A random-field ferromagnet on the square lattice, repeating every 20 sites

The infinite square lattice consists of the integer points (x, y), with metric R² = x² + y². Spins σ = ±1 have H = −Σ J σσ′ − Σ η σ, with bonds on the pairs at R² = 1. The couplings have periods (5,0) and (0,4). Counting x from 0 along each row, the rows y = 0 to 3 of a cell are abcde, fghij, klmno, pqrst. Two letters name a bond, which may cross into the next cell. Unless listed, J = 1 and η = 0.

Sample 1: η = 1 on a; η = −2 on j, t; η = 3 on p, q.
Sample 2: η = 1 on k; η = −2 on i; η = −4 on p, s; η = 4 on c.
Sample 3: η = 2 on e, k, t; η = −4 on f, g.
Sample 4: η = 1 on g, h; η = −2 on c, r; η = 2 on f; η = −3 on l; η = 3 on n; η = −4 on b, m; η = 4 on e, k.

Bound each sample's ground-state energy per cell, E₀, over all configurations of the infinite lattice.

Per cell, E = −S + 2W, where S is the sum of the strengths |J| and |η|, and W is that sum over the broken (positive) terms. A path of bonds between opposite fields, written [a…b], must break a bond or an end's field. If such paths are weighted so that those through each term add to at most its strength, their total weight is at most W. Those tried here repeat no letter and have at most 6 terms.

Sample 1 has S = 51. Its shortest candidate has 3 terms ([pt]), and the best weights give W ≥ 1. Breaking pt in every cell would pay for it, but gives [afj] no break. Allowing up to 4, 5 terms (6, 15 candidates) gives 2, 4.
The certificate puts weight 1 on [pt], [aej], [jfkp], [qrst]. So E₀ ≥ −51 + 2·4 = −43.
Setting σ = +1 on the whole cell breaks j, t (a single letter is a field), so W = 4 and E₀ = −43. The shortest paths proved 25% of W.

Sample 2 has S = 55. Its shortest candidate has 3 terms ([kp]), and the best weights give W ≥ 1. Breaking kp in every cell would pay for it, but gives [chi] no break. Allowing up to 4, 5 terms (5, 17 candidates) gives 4, 5.
The certificate puts weight 1 on [kp], [chi], [crs], [cds], [cbap]. So E₀ ≥ −55 + 2·5 = −45.
Setting σ = +1 only on c breaks bc, cd, ch, cr, k, so W = 5 and E₀ = −45. The shortest paths proved 20% of W.

Sample 3 has S = 54. Its shortest candidate has 3 terms ([fk]), and the best weights give W ≥ 1. Breaking fk in every cell would pay for it, but gives [ejf] no break. Allowing up to 4, 5, 6 terms (5, 17, 49 candidates) gives 4, 5, 6.
The certificate puts weight 1 on [fk], [eaf], [glk], [fjot], [edchg], [gbqpt]. So E₀ ≥ −54 + 2·6 = −42.
Setting σ = −1 on the whole cell breaks e, k, t, so W = 6 and E₀ = −42. The shortest paths proved 17% of W.

Sample 4 has S = 70. Its shortest candidates have 3 terms ([bg], [ch], [gl], [hm], [kl], [mn]), and the best weights give W ≥ 4. Breaking kl, mn, g, h in every cell would pay for these, but gives [bgf] no break. Allowing up to 4, 5 terms (26, 76 candidates) gives 8, 10.
The certificate puts weight 1 on [bg], [hm], [kl], [mn], [bae], [cde], [fgl], [nsr], [bqpk], [chin]. So E₀ ≥ −70 + 2·10 = −50.
Setting σ = −1 only on b, c, g, h, l, m, q, r breaks ab, cd, fg, hi, kl, mn, pq, rs, g, h, so W = 10 and E₀ = −50. The shortest paths proved 40% of W.

All this took 0.2 s, with the cell's paths already listed.